A local average in the Ising antiferromagnet in a field on the bilayer kagome lattice

The infinite bilayer kagome lattice has sites A to F in each cell (x,y). The bonds are A–B, A–C, A–C(−1,0), A–E, A–E(0,−1), B–D, B–D(−1,0), B–F, B–F(0,−1), C–D, C–E, C–E(1,−1), D–F, D–F(1,−1), E–F and their translates, where a bare letter means cell 0. Each site has a spin + or −, and δᵢⱼ is 1 for equal spins and 0 otherwise, while uᵢ is 1 for + and 0 for −. The Boltzmann weight has a factor (2/3)^δᵢⱼ for each bond and 5^uᵢ for each site. Up to a shift of the energy's zero, that is H = −ΣJσᵢσⱼ − hΣσᵢ with βJ = −0.203 and βh = 0.805. Bound ⟨uᵢ⟩ on site E, averaged over the lattice's symmetries, in any periodic Gibbs state.

Bounds are rounded outwards (lower ones down, upper ones up), and the gaps between them come from the printed numbers.

Averaging over lattice symmetries keeps a state Gibbs. In a Gibbs state any finite set of free sites has Boltzmann probabilities given its boundary (the Dobrushin–Lanford–Ruelle equations), but the boundary's distribution is unknown. So any quantity's average lies between its least and greatest conditional mean, and terms that average to zero by symmetry may be added to it first. The tables give these conditional means, with one boundary state for each distinct row of means, and in each ⟨X⟩ is the wanted average.

Let site 0 = A be free, with the boundary 1 = B, 2 = C, 3 = C(−1,0), 4 = E, 5 = E(0,−1). Take X = u₀, Y = (u₁ + u₂ + u₃ + u₄ + u₅)/5, V = (δ₀₂ + δ₀₃ + δ₀₄ + δ₀₅)/4 and W = (δ₂₄ + δ₃₅)/2. By symmetry ⟨X⟩ = ⟨Y⟩ and ⟨V⟩ = ⟨W⟩.
boundary | odds +:− | X | Y | V | W | X − (8/21)(X − Y) − (5/77)(V − W) | X − (6/13)(X − Y)
+++++ | 160:243 | 160/403 | 1 | 160/403 | 1 | 0.66588 | 0.675
++++− | 40:27 | 40/67 | 4/5 | 147/268 | 1/2 | 0.671 | 0.691
+++−− | 10:3 | 10/13 | 3/5 | 1/2 | 0 | 0.672 | 584/845
++−+− | 10:3 | 10/13 | 3/5 | 1/2 | 1 | 0.737 | 584/845
++−−− | 15:2 | 15/17 | 2/5 | 21/68 | 1/2 | 0.711 | 0.660
+−−−− | 135:8 | 135/143 | 1/5 | 8/143 | 1 | 0.722 | 0.601
−++++ | 40:27 | 40/67 | 4/5 | 40/67 | 1 | 0.701 | 0.691
−+++− | 10:3 | 10/13 | 3/5 | 33/52 | 1/2 | 0.696 | 584/845
−++−− | 15:2 | 15/17 | 2/5 | 1/2 | 0 | 0.666 | 0.660
−+−+− | 15:2 | 15/17 | 2/5 | 1/2 | 1 | 0.731 | 0.660
−+−−− | 135:8 | 135/143 | 1/5 | 159/572 | 1/2 | 0.675 | 0.601
−−−−− | 1215:32 | 0.9743 | 0 | 32/1247 | 1 | 0.666 | 0.525
X − (8/21)(X − Y) − (5/77)(V − W) is least at +++++, so ⟨X⟩ ≥ 0.6658. X − (6/13)(X − Y) is greatest at +++−−, ++−+− and −+++−, so ⟨X⟩ ≤ 584/845.

Let sites 0 = A and 1 = B be free, with the boundary 2 = C, 3 = C(−1,0), 4 = E, 5 = E(0,−1), 6 = D, 7 = D(−1,0), 8 = F, 9 = F(0,−1). Take X = (u₀ + u₁)/2, Y = (u₂ + u₃ + u₄ + u₅ + u₆ + u₇ + u₈ + u₉)/8, V = (δ₀₂ + δ₀₃ + δ₀₄ + δ₀₅ + δ₁₆ + δ₁₇ + δ₁₈ + δ₁₉)/8 and W = (δ₂₄ + δ₃₅ + δ₆₈ + δ₇₉)/4. By symmetry ⟨X⟩ = ⟨Y⟩ and ⟨V⟩ = ⟨W⟩.
boundary | odds ++:+−:−+:−− | X | Y | V | W | X − (17/54)(X − Y) − (8/137)(V − W) | X − (6/17)(X − Y)
++++++++ | 6400:9720:9720:6561 | 0.498 | 1 | 0.498 | 1 | 0.685 | 0.675
+++++++− | 1600:1080:2430:729 | 0.575 | 7/8 | 0.527 | 3/4 | 0.682 | 0.681
++++++−− | 800:240:1215:162 | 0.632 | 3/4 | 0.465 | 1/2 | 0.6712 | 0.674
+++++−+− | 800:240:1215:162 | 0.632 | 3/4 | 0.465 | 1 | 0.700 | 0.674
+++++−−− | 2400:320:3645:216 | 0.6659 | 5/8 | 0.3520 | 3/4 | 0.676 | 0.651
++++−−−− | 21600:1280:32805:864 | 0.683345 | 1/2 | 0.221259 | 1 | 0.671099 | 0.619
+++−+++− | 400:270:270:81 | 0.656 | 3/4 | 0.578 | 1/2 | 0.681 | 0.689
+++−++−− | 200:60:135:18 | 85/118 | 5/8 | 0.532 | 1/4 | 0.674 | 0.687
+++−+−+− | 200:60:135:18 | 85/118 | 5/8 | 0.532 | 3/4 | 0.703 | 0.687
+++−+−−− | 600:80:405:24 | 0.760 | 1/2 | 0.427 | 1/2 | 0.682 | 0.668
+++−−−−− | 5400:320:3645:96 | 0.780 | 3/8 | 0.298 | 3/4 | 0.679 | 0.637
++−−++−− | 50:15:15:2 | 65/82 | 1/2 | 1/2 | 0 | 0.6713 | 961/1394
++−−+−+− | 50:15:15:2 | 65/82 | 1/2 | 1/2 | 1/2 | 0.701 | 961/1394
++−−+−−− | 450:60:135:8 | 0.8384 | 3/8 | 0.4010 | 1/4 | 0.684 | 0.675
++−−−−−− | 4050:240:1215:32 | 195/226 | 1/4 | 0.275 | 1/2 | 0.683 | 0.647
+−+−+−+− | 50:15:15:2 | 65/82 | 1/2 | 1/2 | 1 | 0.730 | 961/1394
+−+−+−−− | 450:60:135:8 | 0.838 | 3/8 | 0.401 | 3/4 | 0.713 | 0.675
+−+−−−−− | 4050:240:1215:32 | 195/226 | 1/4 | 0.275 | 1 | 0.712 | 0.647
+−−−+−−− | 2025:270:270:16 | 0.8892 | 1/4 | 0.3054 | 1/2 | 0.699 | 0.664
+−−−−−−− | 18225:1080:2430:64 | 0.917 | 1/8 | 0.180 | 3/4 | 0.701 | 0.637
−−−−−−−− | 164025:9720:9720:256 | 0.946 | 0 | 0.054 | 1 | 0.703 | 0.612
X − (17/54)(X − Y) − (8/137)(V − W) is least at ++++−−−−, so ⟨X⟩ ≥ 0.6710. X − (6/17)(X − Y) is greatest at ++−−++−−, ++−−+−+− and +−+−+−+−, so ⟨X⟩ ≤ 961/1394.

Using every such identity gives a linear program for the boundary states' probabilities. Each row below adds one set of free sites, which replaces any that it contains. Gaps are relative to |⟨uᵢ⟩ − 1/2|, the distance from random states, which is 0.180 at the last row's midpoint.
region added | unknowns | ⟨uᵢ⟩ ≥ | ⟨uᵢ⟩ ≤ | gap | time
each single site | 14 | 0.667 | 0.691 | 13% | 0.01 s
C(−1,0), A | 72 | 0.6766 | 0.6858 | 5.1% | 0.02 s
A, B | 118 | 0.6775 | 0.6858 | 4.6% | 0.03 s
E(0,−1), C(−1,0), A | 150 | 0.6780 | 0.6858 | 4.3% | 0.04 s
A, C, A(1,0) | 422 | 0.6784 | 0.6833 | 2.7% | 0.2 s
C(−1,0), D(−1,0), A, B | 664 | 0.6791 | 0.6820 | 1.6% | 0.8 s
E(0,−1), C(−1,0), D(−1,0), A, B | 1,328 | 0.6794 | 0.6819 | 1.4% | 9 s
C(0,−1), E(0,−1), A(1,−1), E(1,−1), A, C | 1,742 | 0.6796 | 0.6810 | 0.78% | 21 s

In row 4, the range is [0.5663, 0.8952] from one region and its own symmetries alone, [0.6545, 0.6888] with identities between single sites and [0.6776, 0.6858] with those between pairs. With the weight (2/3)^(δᵢⱼ) changed to w^(δᵢⱼ), row 4 gives [0.5720, 0.5966] at w = 1/3, [0.6185, 0.6347] at w = 1/2, [0.7373, 0.7392] at w = 4/5 and [0.7733, 0.7738] at w = 7/8.